An expectation value from energy bounds for a Coulomb-plus-quadratic potential in four dimensions

(a) A particle in four dimensions has H = −∇² + V with V = r² − 6/r (ħ²/2m = 1). E₀ is its lowest energy. Enclose ⟨1/r⟩₀, the average in the eigenstate of energy E₀.
(b) As in (a), with V = 2r² − 6/r.

Bounds are rounded outwards (lower ones down, upper ones up). Gaps and percentages come from the rounded numbers as printed.

(a) The ground state has no node, so work among radial states. Here ∇²ψ = ψ″ + 3ψ′/r, with weight r³.

If H + λO ≥ e, then E₀ + λ⟨O⟩₀ ≥ e. With an upper bound on E₀, each sign of λ bounds ⟨O⟩₀ from one side. Here O = 1/r. Take ψ = (1 + 3r/2)φ with φ = e^(−3r), so that ψ′/φ = −9r/2 − 3/2. Averaging over the normalized φ², ⟨rⁿ⁺¹⟩/⟨rⁿ⟩ = (n + 4)/6, so ⟨1/r⟩ = 2, ⟨r⟩ = 2/3, ⟨r²⟩ = 5/9, ⟨r³⟩ = 5/9 and ⟨r⁴⟩ = 35/54. Then
  norm = ⟨9r²/4 + 3r + 1⟩ = 5/4 + 2 + 1 = 17/4
  kinetic = ⟨81r²/4 + 27r/2 + 9/4⟩ = 45/4 + 9 + 9/4 = 45/2
  potential = ⟨9r⁴/4 + 3r³ + r² − 27r/2 − 18 − 6/r⟩ = 35/24 + 5/3 + 5/9 − 9 − 18 − 12 = −2543/72
and E₀ ≤ (45/2 − 2543/72)/(17/4) = −923/306 < −3.016. That decimal is used below.

For real W(r), integrating ‖ψ′ + Wψ‖² by parts gives H = A†A + U, with A = d/dr + W and U = V + div W − W², where div W = W′ + 3W/r (it is enough to treat ψ that vanish near r = 0). As A†A ≥ 0, H ≥ inf U, and a number lies under U if the difference can be written with no negative term.

With λ = 1, V becomes r² − 5/r. For W = 3r/5 + 3/2 + 1/(25r),
  div W = 12/5 + 9/(2r) + 2/(25r²) and W² = 9r²/25 + 9r/5 + 1149/500 + 3/(25r) + 1/(625r²)
  U = 16r²/25 − 9r/5 + 51/500 − 31/(50r) + 49/(625r²)
  r²(U + 321/200) = 16r⁴/25 − 9r³/5 + 1707r²/1000 − 31r/50 + 49/625 = (16/25)(r² − 45r/32 + 1/3)² + (9/656)(r − 164/225)² + 973r²/984000 ≥ 0
so H + O ≥ −321/200 > −1.61. Hence ⟨O⟩₀ ≥ (−321/200 + 3.016) = 1411/1000 > 1.41.

With λ = −1, V becomes r² − 7/r. For W = 2r/5 + 67/30 + 1/(50r),
  div W = 8/5 + 67/(10r) + 1/(25r²) and W² = 4r²/25 + 134r/75 + 22517/4500 + 67/(750r) + 1/(2500r²)
  U = 21r²/25 − 134r/75 − 15317/4500 − 146/(375r) + 99/(2500r²)
  r²(U + 71/15) = 21r⁴/25 − 134r³/75 + 5983r²/4500 − 146r/375 + 99/2500 = (21/25)(r² − 67r/63 + 1/5)² + (16/375)(r − 3/8)² + 79r²/94500 ≥ 0
so H − O ≥ −71/15 > −4.74. Hence ⟨O⟩₀ ≤ (−71/15 + 3.016)/(−1) = 644/375 < 1.72.

So 1.41 ≤ ⟨1/r⟩₀ ≤ 1.72, a gap of 30% of the observable's standard deviation (1.04). Numerically (uncertified) ⟨1/r⟩₀ ≈ 1.556. On the same scale the lower bound misses it by 14%, and the upper by 16%.

(b) Take ψ = (1 + 5r/2)φ with φ = e^(−7r/2), so that ψ′/φ = −35r/4 − 1. Averaging over the normalized φ², ⟨rⁿ⁺¹⟩/⟨rⁿ⟩ = (n + 4)/7, so ⟨1/r⟩ = 7/3, ⟨r⟩ = 4/7, ⟨r²⟩ = 20/49, ⟨r³⟩ = 120/343 and ⟨r⁴⟩ = 120/343. Then
  norm = ⟨25r²/4 + 5r + 1⟩ = 125/49 + 20/7 + 1 = 314/49
  kinetic = ⟨1225r²/16 + 35r/2 + 1⟩ = 125/4 + 10 + 1 = 169/4
  potential = ⟨25r⁴/2 + 10r³ + 2r² − 75r/2 − 30 − 6/r⟩ = 1500/343 + 1200/343 + 40/49 − 150/7 − 30 − 14 = −19462/343
and E₀ ≤ (169/4 − 19462/343)/(314/49) = −19881/8792 < −2.261. That decimal is used below.

With λ = 1, V becomes 2r² − 5/r. For W = 24r/25 + 36/25 + 1/(20r),
  div W = 96/25 + 108/(25r) + 1/(10r²) and W² = 576r²/625 + 1728r/625 + 1356/625 + 18/(125r) + 1/(400r²)
  U = 674r²/625 − 1728r/625 + 1044/625 − 103/(125r) + 39/(400r²)
  r²(U + 753/1000) = 674r⁴/625 − 1728r³/625 + 12117r²/5000 − 103r/125 + 39/400 = (r − 1)²[(674/625)(r − 95/337)² + 439/337000] + (21/500)(r − 1/2)² ≥ 0
so H + O ≥ −753/1000 > −0.76. Hence ⟨O⟩₀ ≥ (−753/1000 + 2.261) = 377/250 > 1.50.

With λ = −1, V becomes 2r² − 7/r. For W = 7r/10 + 11/5 + 1/(50r),
  div W = 14/5 + 33/(5r) + 1/(25r²) and W² = 49r²/100 + 77r/25 + 1217/250 + 11/(125r) + 1/(2500r²)
  U = 151r²/100 − 77r/25 − 517/250 − 61/(125r) + 99/(2500r²)
  r²(U + 33/8) = 151r⁴/100 − 77r³/25 + 2057r²/1000 − 61r/125 + 99/2500 = (151/100)(r² − 154r/151 + 3/20)² + (1261/37750)(r − 151/388)² + 439/776000 ≥ 0
so H − O ≥ −33/8 > −4.13. Hence ⟨O⟩₀ ≤ (−33/8 + 2.261)/(−1) = 233/125 < 1.87.

So 1.50 ≤ ⟨1/r⟩₀ ≤ 1.87, a gap of 34% of the observable's standard deviation (1.09). Numerically (uncertified) ⟨1/r⟩₀ ≈ 1.675. On the same scale the lower bound misses it by 16%, and the upper by 18%.